A one-dimensional cluster A₂B₂C with contact forces

The real line holds two bosons A of mass 3, two bosons B of mass 5 and one particle C of mass 3. H = Σpᵢ²/2mᵢ + Σgᵢⱼδ(xᵢ − xⱼ) over ten pairs (ħ = 1), where g(AA) = −1, g(AB) = −3, g(AC) = −2, g(BB) = −1 and g(BC) = −1. Is A₂B₂C stable, and where is the bottom E of its spectrum?

Decimal bounds, including those on the margin of stability, are rounded outwards (lower ones down, upper ones up). Percentages come from the printed bounds.

A pair of reduced mass μ has the cusp exp(−κ|x|), with κ = −μg: κ(AA) = 1 × 3/2 = 3/2, κ(AB) = 3 × 15/8 = 45/8, κ(AC) = 2 × 3/2 = 3, κ(BB) = 1 × 5/2 = 5/2 and κ(BC) = 1 × 15/8 = 15/8. So A₂ is bound at −½ × 3/2 × 1 = −3/4, AB is bound at −½ × 45/8 × 3 = −135/16, AC is bound at −½ × 3 × 2 = −3, B₂ is bound at −½ × 5/2 × 1 = −5/4 and BC is bound at −½ × 15/8 × 1 = −15/16.

Hall–Post: the internal kinetic energy is the sum of the pairs' relative ones with weights (mᵢ + mⱼ)/19, and each weight divides that pair's energy. That gives E ≥ −(3/4)/(6/19) − 4 × (135/16)/(8/19) − 2 × 3/(6/19) − (5/4)/(10/19) − 2 × (15/16)/(8/19) = −6935/64 ≥ −108.3594.

Barta: E is at least the least Hψ/ψ of any positive ψ. The product ψ of the ten cusps cancels every δ, and decays in each gap at the rate a = Σκ of the pairs spanning it. With vᵢ = −∂ᵢ ln ψ/mᵢ, the 16 orderings up to reflection have
ordering | a | v | Hψ/ψ = −Σ½mv² | probability, rounded to sum to 1
AABBC | 63/4, 57/2, 173/8, 39/4 | −21/4, −17/4, 11/8, 19/8, 13/4 | −6599/64 | 0.0636
AABCB | 63/4, 57/2, 173/8, 125/8 | −21/4, −17/4, 11/8, 2, 25/8 | −6629/64 | 0.0397
AACBB | 63/4, 57/2, 105/4, 125/8 | −21/4, −17/4, 3/4, 17/8, 25/8 | −6719/64 | 0.0327
ABABC | 63/4, 161/8, 173/8, 39/4 | −21/4, −7/8, −1/2, 19/8, 13/4 | −4709/64 | 0.0900
ABACB | 63/4, 161/8, 173/8, 125/8 | −21/4, −7/8, −1/2, 2, 25/8 | −4739/64 | 0.0562
ABBAC | 63/4, 161/8, 39/2, 39/4 | −21/4, −7/8, 1/8, 13/4, 13/4 | −4799/64 | 0.0999
ABBCA | 63/4, 161/8, 39/2, 63/4 | −21/4, −7/8, 1/8, 5/4, 21/4 | −5567/64 | 0.0618
ABCAB | 63/4, 161/8, 161/8, 125/8 | −21/4, −7/8, 0, 3/2, 25/8 | −4547/64 | 0.0604
ABCBA | 63/4, 161/8, 161/8, 63/4 | −21/4, −7/8, 0, 7/8, 21/4 | −5537/64 | 0.0299
ACABB | 63/4, 39/2, 105/4, 125/8 | −21/4, −5/4, −9/4, 17/8, 25/8 | −5567/64 | 0.0478
ACBAB | 63/4, 39/2, 161/8, 125/8 | −21/4, −5/4, −1/8, 3/2, 25/8 | −4577/64 | 0.0623
BAABC | 125/8, 161/8, 173/8, 39/4 | −25/8, −3/2, −1/2, 19/8, 13/4 | −3719/64 | 0.0908
BAACB | 125/8, 161/8, 173/8, 125/8 | −25/8, −3/2, −1/2, 2, 25/8 | −3749/64 | 0.0566
BABAC | 125/8, 161/8, 39/2, 39/4 | −25/8, −3/2, 1/8, 13/4, 13/4 | −3809/64 | 0.1007
BACAB | 125/8, 161/8, 161/8, 125/8 | −25/8, −3/2, 0, 3/2, 25/8 | −3557/64 | 0.0304
BBAAC | 125/8, 105/4, 39/2, 39/4 | −25/8, −17/8, 9/4, 13/4, 13/4 | −4799/64 | 0.0772
The least value, in AACBB, proves E ≥ −6719/64 ≥ −104.9844. The probabilities go as 1/Πa, halved for ABCBA and BACAB with no separate mirror image, and averaging with their unrounded values gives E ≤ −75.3065.

The v need not be a gradient. Squaring ∂ᵢ + mᵢvᵢ proves E ≥ −max Σ½mv² whenever the separation speeds of two neighbours, before and after their exchange, add up to at least −2g: 2 for AA, 6 for AB, 4 for AC, 2 for BB and 2 for BC. The optimum rounds to this, with v reversed and negated in mirror images.
ordering | v | Σ½mv²
AABBC | −4.56, −3.56, 1.04, 2.04, 2.98 | 76.6294
AABCB | −4.54, −3.54, 0.96, 1.77, 2.83 | 76.7404
AACBB | −4.53, −3.53, 0.56, 1.75, 2.75 | 76.5056
ABABC | −5.02, −1.49, −0.09, 2.52, 3.4 | 76.579
ABACB | −4.99, −1.53, −0.03, 2.14, 3.26 | 76.64215
ABBAC | −4.99, −1.09, −0.09, 3.3, 3.64 | 76.55005
ABBCA | −4.96, −0.84, 0.16, 1.22, 4.88 | 76.6846
ABCAB | −4.98, −1.29, −0.31, 1.52, 3.56 | 76.6546
ABCBA | −4.9, −0.94, 0, 0.94, 4.9 | 76.448
ACABB | −4.83, −1.71, −1.8, 2, 3 | 76.7395
ACBAB | −4.98, −1.58, −0.56, 1.64, 3.52 | 76.7396
BAABC | −3.82, −1.35, −0.35, 2.71, 3.54 | 76.55615
BAACB | −3.84, −1.3, −0.3, 2.26, 3.43 | 76.60765
BABAC | −3.68, −1.58, 0.34, 3.28, 3.88 | 76.6088
BACAB | −3.75, −1.44, 0, 1.44, 3.75 | 76.5333
BBAAC | −3.12, −2.12, 1.96, 2.96, 3.84 | 76.5952
In ABBAC, for instance, AB has 3.9 + 2.1 = 6 with BABAC, BB has 2 × 1 = 2, BA has 3.39 + 2.61 = 6 with ABABC and AC has 0.34 + 3.66 = 4 with ABBCA. Hence E ≥ −76.7404.

For an upper bound, let the rate in a gap depend freely on the two groups that it separates: a = 15 for A–AB₂C, 16.7 for B–A₂BC, 10.5 for C–A₂B₂, 26.4 for A₂–B₂C, 21.2 for AB–ABC, 19.9 for AC–AB₂, 25.9 for B₂–A₂C and 22.2 for BC–A₂B.
ordering | probability, rounded to sum to 1 | v | Σ½mv² | contacts Σga
AABBC | 0.0720 | −5, −3.8, 0.84, 2.34, 3.5 | 92.99 | −15 − 79.2 − 22.2 − 10.5 = −126.9
AABCB | 0.0453 | −5, −3.8, 0.84, 11/6, 3.34 | 93.85 | −15 − 79.2 − 22.2 − 16.7 = −133.1
AACBB | 0.0388 | −5, −3.8, 1/6, 1.84, 3.34 | 95.55 | −15 − 52.8 − 25.9 − 16.7 = −110.4
ABABC | 0.0897 | −5, −1.24, −1/3, 2.34, 3.5 | 73.57 | −45 − 63.6 − 66.6 − 10.5 = −185.7
ABACB | 0.0564 | −5, −1.24, −1/3, 11/6, 3.34 | 74.44 | −45 − 63.6 − 44.4 − 16.7 = −169.7
ABBAC | 0.1001 | −5, −1.24, 0.26, 47/15, 3.5 | 74.61 | −45 − 21.2 − 59.7 − 21 = −146.9
ABBCA | 0.0700 | −5, −1.24, 0.26, 49/30, 5 | 83.01 | −45 − 21.2 − 19.9 − 30 = −116.1
ABCAB | 0.0591 | −5, −1.24, 0, 1.5, 3.34 | 72.61 | −45 − 21.2 − 42.4 − 50.1 = −158.7
ABCBA | 0.0329 | −5, −1.24, 0, 1.24, 5 | 82.69 | −45 − 21.2 − 21.2 − 45 = −132.4
ACABB | 0.0515 | −5, −49/30, −2, 1.84, 3.34 | 83.85 | −30 − 39.8 − 77.7 − 16.7 = −164.2
ACBAB | 0.0629 | −5, −49/30, −0.26, 1.5, 3.34 | 72.93 | −30 − 19.9 − 63.6 − 50.1 = −163.6
BAABC | 0.0806 | −3.34, −1.5, −1/3, 2.34, 3.5 | 63.49 | −50.1 − 21.2 − 66.6 − 10.5 = −148.4
BAACB | 0.0507 | −3.34, −1.5, −1/3, 11/6, 3.34 | 64.36 | −50.1 − 21.2 − 44.4 − 16.7 = −132.4
BABAC | 0.0899 | −3.34, −1.5, 0.26, 47/15, 3.5 | 64.53 | −50.1 − 63.6 − 59.7 − 21 = −194.4
BACAB | 0.0265 | −3.34, −1.5, 0, 1.5, 3.34 | 62.53 | −50.1 − 42.4 − 42.4 − 50.1 = −185
BBAAC | 0.0736 | −3.34, −1.84, 2, 47/15, 3.5 | 75.45 | −16.7 − 77.7 − 19.9 − 21 = −135.3
The unrounded entries give E ≤ −75.9565, and sums of 3, 8 and 24 such functions, with identical particles told apart and then symmetrized, give −76.0307, −76.1560 and −76.2104 (3.9 s).

Against E ≤ −76.2104, relative gaps are 42% for Hall–Post, 38% for Barta and 0.53% for the unrounded v, whose bound is −76.6178 (50 ms). Uncertified, the optimum's multipliers (and the trial state) give probability 0.099 (0.099) to ABBAC, 0.090 (0.092) to ABABC and 0.080 (0.087) to BABAC, the trial state's three likeliest orderings, while ⟨δ⟩ is 6.58 (6.56) for AA, 8.50 (8.41) for AB, 6.26 (6.20) for AC, 7.59 (7.80) for BB and 6.02 (6.14) for BC.

The same bound on the fragments gives thresholds of at least −53.7714 for C + A₂B₂, at least −36.1581 for B + A₂BC, at least −34.5926 for A + AB₂C, at least −26.0929 for AC + AB₂, at least −23.6654 for AB + ABC, at least −21.9418 for BC + A₂B, at least −9.8684 for B₂ + A₂C and at least −4.9095 for A₂ + B₂C. So A₂B₂C is stable, by at least 22.4390, or about 29% of |E|.